Levels of a sum of two powers, bounded by its classical partition function

In the continuum in three dimensions, H = −∇² + V(r) (ħ = 1, mass ½), with V(r) = r + √r. Bound the lowest level E for ℓ = 0, 1, 2, 3, 5, 6 and 7, from integrals of the Boltzmann factor e^(−tV). Errors, in brackets, are relative to the kinetic energy.

Bounds are rounded outwards (lower ones down, upper ones up). Errors come from the printed numbers, unless stated otherwise.

Dividing out r^ℓ makes each of these levels a ground state in D = 3 + 2ℓ dimensions. There the classical partition function is Z = cJ/t^(D/2), with J = ∫r^(D−1) e^(−tV) dr and c = 2^(1−D)/Γ(D/2). Golden–Thompson gives e^(−tE) ≤ Z for every t (Symanzik's bound). One can instead bound the kinetic energy by the density's entropy (log-Sobolev), and then use Gibbs' variational principle. That raises the bound to E ≥ (D ln(e/2) − ln Z)/t, which is exact for an oscillator. For comparison, Hardy's inequality gives E ≥ min[V + 0.25(D − 2)²/r²]. From above, ψ = e^(−tV/2) has the energy ⟨V⟩ + 0.25t²⟨V′²⟩, where V′ = 0.5/√r + 1. Integrals are enclosed in interval arithmetic, and errors are measured from the middle of a validated node count's interval.

For ℓ = 0, D = 3, c = 1/(2√π) and 3.5179 < E < 3.5180, with a kinetic energy near 0.981.
- Hardy's inequality gives the minimum of V + 0.25/r², at r ≈ 0.68, so E ≥ 2.045 (150%).
- Symanzik, at t = 1.9: J ≈ 0.03645 and ln Z ≈ −5.540, so E ≥ 2.915 (61%).
- Log-Sobolev, at t = 1.6: J ≈ 0.071363, so tE is at least about 0.9206 + 4.6105, and E ≥ 3.456 (6.3%). Numerically, Gibbs' step causes 82% of the unrounded error.
- The trial state, at t = 1.4: ⟨V⟩ ≈ 2.7364 and ⟨V′²⟩ ≈ 2.20239, so E ≤ 3.816 (30%).

The log-Sobolev bound in the other sectors:
ℓ | c | t | J | ln Z | lower
1 | 1/(12√π) | 1.8 | 0.083811 | −7.0059 | 4.744 (4.0%)
2 | 1/(120√π) | 2.1 | 0.11824 | −10.0917 | 5.828 (2.8%)
3 | 1/(1680√π) | 2.3 | 0.33042 | −12.8544 | 6.789 (2.2%)
5 | 1/(665280√π) | 2.6 | 8.3066 | −18.0741 | 8.485 (1.5%)
6 | 1/(17297280√π) | 2.7 | 73.991 | −20.3839 | 9.254 (1.3%)
7 | 1/(518918400√π) | 2.9 | 383.40 | −23.7406 | 9.985 (1.2%)

The other two lower bounds, the trial state's upper bound, and the true level with its uncertified kinetic energy:
ℓ | Hardy | Symanzik | trial state | E between | ⟨T⟩
1 | 3.72 (79%) | 3.98 (60%) | 5.03 (17%) | 4.7981 and 4.7982 | 1.37
2 | 4.96 (54%) | 4.88 (59%) | 6.07 (12%) | 5.8751 and 5.8752 | 1.69
3 | 6.02 (41%) | 5.68 (58%) | 7.00 (8.4%) | 6.8324 and 6.8325 | 1.99
5 | 7.83 (28%) | 7.08 (57%) | 8.67 (5.9%) | 8.5230 and 8.5231 | 2.51
6 | 8.63 (24%) | 7.72 (57%) | 9.43 (5.1%) | 9.2904 and 9.2905 | 2.75
7 | 9.39 (21%) | 8.32 (57%) | 10.15 (4.4%) | 10.0193 and 10.0194 | 2.97

Hardy beats Symanzik for ℓ = 2, 3, 5, 6 and 7, but never beats log-Sobolev here.